Uncertainty principles compared for a quartic-plus-sextic potential in two dimensions

(a) A particle in two dimensions has H = −∇² + V with V = 4r⁶ + r⁴/4 (ħ²/2m = 1). E₀ is its lowest energy. Find which inequalities for the kinetic energy T bound E₀, and how well.
(b) E₀ is its lowest energy with angular momentum ℓ = 1. The rest is as in (a).
(c) E₀ is its lowest energy with angular momentum ℓ = 3. The rest is as in (a).

Bounds are rounded outwards (lower ones down, upper ones up). Gaps and percentages come from the rounded numbers as printed.

(a) The ground state has no node, so work among radial states. Here ∇²ψ = ψ″ + ψ′/r, with weight r.

The radial field r^q has divergence (q + 1)r^(q − 1), so Cauchy–Schwarz gives 4T⟨r^(2q)⟩ ≥ (q + 1)²⟨r^(q − 1)⟩². The power means ⟨r^k⟩^(1/k) grow with k.

Hardy, q = −1. T ≥ 0, so H ≥ U = 4r⁶ + r⁴/4, and
  U = 4r⁶ + r⁴/4 ≥ 0
gives E₀ ≥ 0.

Coulomb, q = 0. With s = 1/⟨1/r⟩, T ≥ 1/(4s²), while ⟨r⁶⟩ ≥ s⁶ and ⟨r⁴⟩ ≥ s⁴. So ⟨H⟩ ≥ F = 4s⁶ + s⁴/4 + 1/(4s²), and
  s²(F − 229/256) = 4s⁸ + s⁶/4 − 229s²/256 + 1/4 = (s² − 3/8)²(4s⁴ + 337s²/108 + 16/9) + 7s⁶/54 ≥ 0
gives E₀ ≥ 229/256 > 0.89.

Heisenberg, q = 1. With s = √⟨r²⟩, T ≥ 1/s², while ⟨r⁶⟩ ≥ s⁶ and ⟨r⁴⟩ ≥ s⁴. So ⟨H⟩ ≥ F = 4s⁶ + s⁴/4 + 1/s², and
  s²(F − 5/2) = 4s⁸ + s⁶/4 − 5s²/2 + 1 = (s² − 1/2)²(4s⁴ + 17s²/4 + 79/32) + (25/32)(s² − 7/10)² ≥ 0
gives E₀ ≥ 5/2 = 2.5.

Upper bound. The mean energy of any trial state is at least E₀. The state ψ = e^(−ar²/2) has ⟨rⁿ⁺²⟩/⟨rⁿ⟩ = (n + 2)/(2a), and kinetic energy a. So ⟨H⟩ = a + 24/a³ + 1/(2a²), which has a minimum near a = 2.94, and a = 3 gives E₀ ≤ 3 + 8/9 + 1/18 = 71/18 < 3.95.

A more flexible state does better. Take ψ = (1 + 3r²/2)φ with φ = e^(−9r²/4), so that ψ′/φ = −27r³/4 − 3r/2. Averaging over the normalized φ², ⟨rⁿ⁺²⟩/⟨rⁿ⟩ = (n + 2)/9, so ⟨r²⟩ = 2/9, ⟨r⁴⟩ = 8/81, ⟨r⁶⟩ = 16/243, ⟨r⁸⟩ = 128/2187 and ⟨r¹⁰⟩ = 1280/19683. Then
  norm = ⟨9r⁴/4 + 3r² + 1⟩ = 2/9 + 2/3 + 1 = 17/9
  kinetic = ⟨729r⁶/16 + 81r⁴/4 + 9r²/4⟩ = 3 + 2 + 1/2 = 11/2
  potential = ⟨9r¹⁰ + 201r⁸/16 + 19r⁶/4 + r⁴/4⟩ = 1280/2187 + 536/729 + 76/243 + 2/81 = 3626/2187
and E₀ ≤ (11/2 + 3626/2187)/(17/9) = 31309/8262 < 3.79.

So 2.50 ≤ E₀ ≤ 3.79, a gap of 34% of the zero-point energy. Numerically (uncertified) E₀ ≈ 3.753. On the same scale the lower bounds 0.00, 0.89 and 2.50 miss it by 100%, 76% and 33%, and the upper bounds 3.95 and 3.79 by 5.2% and 0.99%.

(b) Writing ψ = re^(iθ)f(r) makes f a radial function in 4 dimensions, with ∇²f = f″ + 3f′/r and weight r³.

The radial field r^q has divergence (q + 3)r^(q − 1), so Cauchy–Schwarz gives 4T⟨r^(2q)⟩ ≥ (q + 3)²⟨r^(q − 1)⟩².

Hardy, q = −1. T ≥ ⟨1/r²⟩, so H ≥ U = 4r⁶ + r⁴/4 + 1/r², and
  r²(U − 5/2) = 4r⁸ + r⁶/4 − 5r²/2 + 1 = (r² − 1/2)²(4r⁴ + 17r²/4 + 79/32) + (25/32)(r² − 7/10)² ≥ 0
gives E₀ ≥ 5/2 = 2.5.

Coulomb, q = 0. With s = 1/⟨1/r⟩, T ≥ 9/(4s²), while ⟨r⁶⟩ ≥ s⁶ and ⟨r⁴⟩ ≥ s⁴. So ⟨H⟩ ≥ F = 4s⁶ + s⁴/4 + 9/(4s²), and
  s²(F − 23/5) = 4s⁸ + s⁶/4 − 23s²/5 + 9/4 = s²(s² − 2/3)²(4s² + 67/12) + (17/3)(s² − 5/8)² + s²/540 + 7/192 ≥ 0
gives E₀ ≥ 23/5 = 4.6.

Heisenberg, q = 1. With s = √⟨r²⟩, T ≥ 4/s², while ⟨r⁶⟩ ≥ s⁶ and ⟨r⁴⟩ ≥ s⁴. So ⟨H⟩ ≥ F = 4s⁶ + s⁴/4 + 4/s², and
  s²(F − 229/32) = 4s⁸ + s⁶/4 − 229s²/32 + 4 = (s² − 3/4)²(4s⁴ + 337s²/54 + 64/9) + s⁶/108 ≥ 0
gives E₀ ≥ 229/32 > 7.15.

Upper bound. The state f = e^(−ar²/2) has ⟨rⁿ⁺²⟩/⟨rⁿ⟩ = (n + 4)/(2a), and kinetic energy 2a. So ⟨H⟩ = 2a + 96/a³ + 3/(2a²), which has a minimum near a = 3.50, and a = 7/2 gives E₀ ≤ 7 + 768/343 + 6/49 = 3211/343 < 9.37.

A more flexible state does better. Take f = (1 + 5r²/2)φ with φ = e^(−5r²/2), so that f′/φ = −25r³/2. Averaging over the normalized φ², ⟨rⁿ⁺²⟩/⟨rⁿ⟩ = (n + 4)/10, so ⟨r²⟩ = 2/5, ⟨r⁴⟩ = 6/25, ⟨r⁶⟩ = 24/125, ⟨r⁸⟩ = 24/125 and ⟨r¹⁰⟩ = 144/625. Then
  norm = ⟨25r⁴/4 + 5r² + 1⟩ = 3/2 + 2 + 1 = 9/2
  kinetic = ⟨625r⁶/4⟩ = 30
  potential = ⟨25r¹⁰ + 345r⁸/16 + 21r⁶/4 + r⁴/4⟩ = 144/25 + 207/50 + 126/125 + 3/50 = 1371/125
and E₀ ≤ (30 + 1371/125)/(9/2) = 1138/125 < 9.11.

So 7.15 ≤ E₀ ≤ 9.11, a gap of 22% of the height above the bottom of the well. Numerically (uncertified) E₀ ≈ 9.038. On the same scale the lower bounds 2.50, 4.60 and 7.15 miss it by 72%, 49% and 21%, and the upper bounds 9.37 and 9.11 by 3.7% and 0.80%.

(c) Writing ψ = r³e^(3iθ)f(r) makes f a radial function in 8 dimensions, with ∇²f = f″ + 7f′/r and weight r⁷.

The radial field r^q has divergence (q + 7)r^(q − 1), so Cauchy–Schwarz gives 4T⟨r^(2q)⟩ ≥ (q + 7)²⟨r^(q − 1)⟩².

Hardy, q = −1. T ≥ 9⟨1/r²⟩, so H ≥ U = 4r⁶ + r⁴/4 + 9/r², and
  r²(U − 131/10) = 4r⁸ + r⁶/4 − 131r²/10 + 9 = 4(r⁴ + r²/32 − 7/8)² + (1791/256)(r² − 916/995)² + 41/4975 ≥ 0
gives E₀ ≥ 131/10 = 13.1.

Coulomb, q = 0. With s = 1/⟨1/r⟩, T ≥ 49/(4s²), while ⟨r⁶⟩ ≥ s⁶ and ⟨r⁴⟩ ≥ s⁴. So ⟨H⟩ ≥ F = 4s⁶ + s⁴/4 + 49/(4s²), and
  s²(F − 131/8) = 4s⁸ + s⁶/4 − 131s²/8 + 49/4 = (s² − 1)²(4s⁴ + 65s²/8 + 49/4) + s⁶/8 ≥ 0
gives E₀ ≥ 131/8 > 16.37.

Heisenberg, q = 1. With s = √⟨r²⟩, T ≥ 16/s², while ⟨r⁶⟩ ≥ s⁶ and ⟨r⁴⟩ ≥ s⁴. So ⟨H⟩ ≥ F = 4s⁶ + s⁴/4 + 16/s², and
  s²(F − 20) = 4s⁸ + s⁶/4 − 20s² + 16 = (s² − 1)²(4s⁴ + 33s²/4 + 31/16) + (169/16)(s² − 15/13)² ≥ 0
gives E₀ ≥ 20.

Upper bound. The state f = e^(−ar²/2) has ⟨rⁿ⁺²⟩/⟨rⁿ⟩ = (n + 8)/(2a), and kinetic energy 4a. So ⟨H⟩ = 4a + 480/a³ + 5/a², which has a minimum near a = 4.39, and a = 9/2 gives E₀ ≤ 18 + 1280/243 + 20/81 = 5714/243 < 23.52.

A more flexible state does better. Take f = (1 + 4r²)φ with φ = e^(−3r²), so that f′/φ = 2r − 24r³. Averaging over the normalized φ², ⟨rⁿ⁺²⟩/⟨rⁿ⟩ = (n + 8)/12, so ⟨r²⟩ = 2/3, ⟨r⁴⟩ = 5/9, ⟨r⁶⟩ = 5/9, ⟨r⁸⟩ = 35/54 and ⟨r¹⁰⟩ = 70/81. Then
  norm = ⟨16r⁴ + 8r² + 1⟩ = 80/9 + 16/3 + 1 = 137/9
  kinetic = ⟨576r⁶ − 96r⁴ + 4r²⟩ = 320 − 160/3 + 8/3 = 808/3
  potential = ⟨64r¹⁰ + 36r⁸ + 6r⁶ + r⁴/4⟩ = 4480/81 + 70/3 + 10/3 + 5/36 = 26605/324
and E₀ ≤ (808/3 + 26605/324)/(137/9) = 113869/4932 < 23.09.

So 20.00 ≤ E₀ ≤ 23.09, a gap of 13% of the height above the bottom of the well. Numerically (uncertified) E₀ ≈ 22.970. On the same scale the lower bounds 13.10, 16.37 and 20.00 miss it by 43%, 29% and 13%, and the upper bounds 23.52 and 23.09 by 2.4% and 0.52%.